The mixture A₄B₃ in a three-dimensional trap, with Gaussian forces

Four bosons A of mass 1 and three bosons B of mass 6 move in ℝ³, each with p²/2m + ½mx² (ħ = ω = 1). A pair at distance r has V = 0.2 exp(−r²/2.25) for AA, V = 0.4 exp(−r²/2.25) for AB and V = 0.2 exp(−r²/2.25) for BB. E is the ground-state energy.

Bounds, including those on the pairs' levels, are rounded outwards (lower ones down, upper ones up). The gap and percentages come from the printed numbers.

The total mass is 4 + 18 = 22. Post's identity makes H − 3/2 a sum of pair terms ½wp² + ½kr² + V, with k = mm′/22 and w = (m + m′)²/(22mm′). Bazley's projection certifies their levels.
pair | number | k | w | √(wk) | first order | level ≥
AA | 6 | 1/22 | 2/11 | 0.09091 | 0.1364 + 0.0770 | 0.2008
AB | 12 | 3/11 | 49/132 | 0.3182 | 0.4773 + 0.2138 | 0.6765
BB | 3 | 18/11 | 2/11 | 0.54545 | 0.8182 + 0.1626 | 0.9801
So E ≥ 1.5 + 6 × 0.2008 + 12 × 0.6765 + 3 × 0.9801 = 13.7631.

The internal kinetic energy of A₄ and B₃ can be reshared, since any normalized mix of pᵢ − P/N, pⱼ − P′/N′ and two species' relative momentum is conjugate to r, with P and P′ their total momenta. A share s from N bosons of total mass M gives like pairs w = 4s/M, and n unlike pairs √w = Σ√(s(N − 1)²/Mn) + √((M + M′)²/22MM′n). A gives 0.15 (was 2/11) to AA and 0.85 (was 9/11) to AB; B gives 0.13 (was 2/11) to AB and 0.87 (was 9/11) to BB (0.30 s to optimize).
pair | w, rounded down | √(wk) | first order | level ≥
AA | 0.15 × 1 ≥ 0.15000 | 0.08257 | 0.1239 + 0.0823 | 0.1919
AB | [√(0.85 × 3/16) + √(0.13 × 1/54) + √(11/432)]² ≥ 0.36948 | 0.31744 | 0.4762 + 0.2140 | 0.6756
BB | 0.87 × 2/9 ≥ 0.19333 | 0.56246 | 0.8437 + 0.1616 | 1.0046
Now E ≥ 1.5 + 6 × 0.1919 + 12 × 0.6756 + 3 × 1.0046 = 13.7724.

From above take exp(−½Σar²), with a = 0.03 for AA, 0.22 for AB and 1.6 for BB. A pair has ⟨r²⟩ = (3/2)R and ⟨exp(−r²/2.25)⟩ = (1 + R/2.25)^(−3/2), where R is its resistance in a network of conductances a. Modes within A have stiffness 4 × 0.03 + 3 × 0.22 = 0.78 and within B have stiffness 4 × 0.22 + 3 × 1.6 = 5.68. Energies are rounded up.
pair | R | (3/4)a(1/m + 1/m′) | (3/4)kR | ⟨V⟩ | all such pairs
AA | 2/0.78 ≈ 2.5641 | 0.04500 | 0.08742 | 0.06391 | 1.17798
AB | (3/4)/0.78 + (2/3)/5.68 + 1/2.640 ≈ 1.4577 | 0.19250 | 0.29817 | 0.18910 | 8.15724
BB | 2/5.68 ≈ 0.35211 | 0.40000 | 0.43214 | 0.16082 | 2.97888
With the centre of mass, E ≤ 13.8141.

So 13.7724 ≤ E ≤ 13.8141. The gap 0.0417 is 1.3% of the trial state's Σ|⟨V⟩| = 3.14, and resharing closed 18% of Post's. Gaussians of the unrounded widths overshoot the reshared levels by totals of 0.0198 for AA, 0.0212 for AB and 0.0005 for BB, leaving 0.0002 for the trial state's extra kinetic energy and rounding.

Changing only AB gives:
V for AB | A's share to AB | Post | reshared | upper
−0.4 exp(−r²/2.25) | 0.957 | 8.655 | 8.771 | 8.821
0.2 exp(−r²/2.25) | 0.89 | 12.612 | 12.627 | 12.657
0.8 exp(−r²/2.25) | 0.76 | 15.775 | 15.803 | 15.942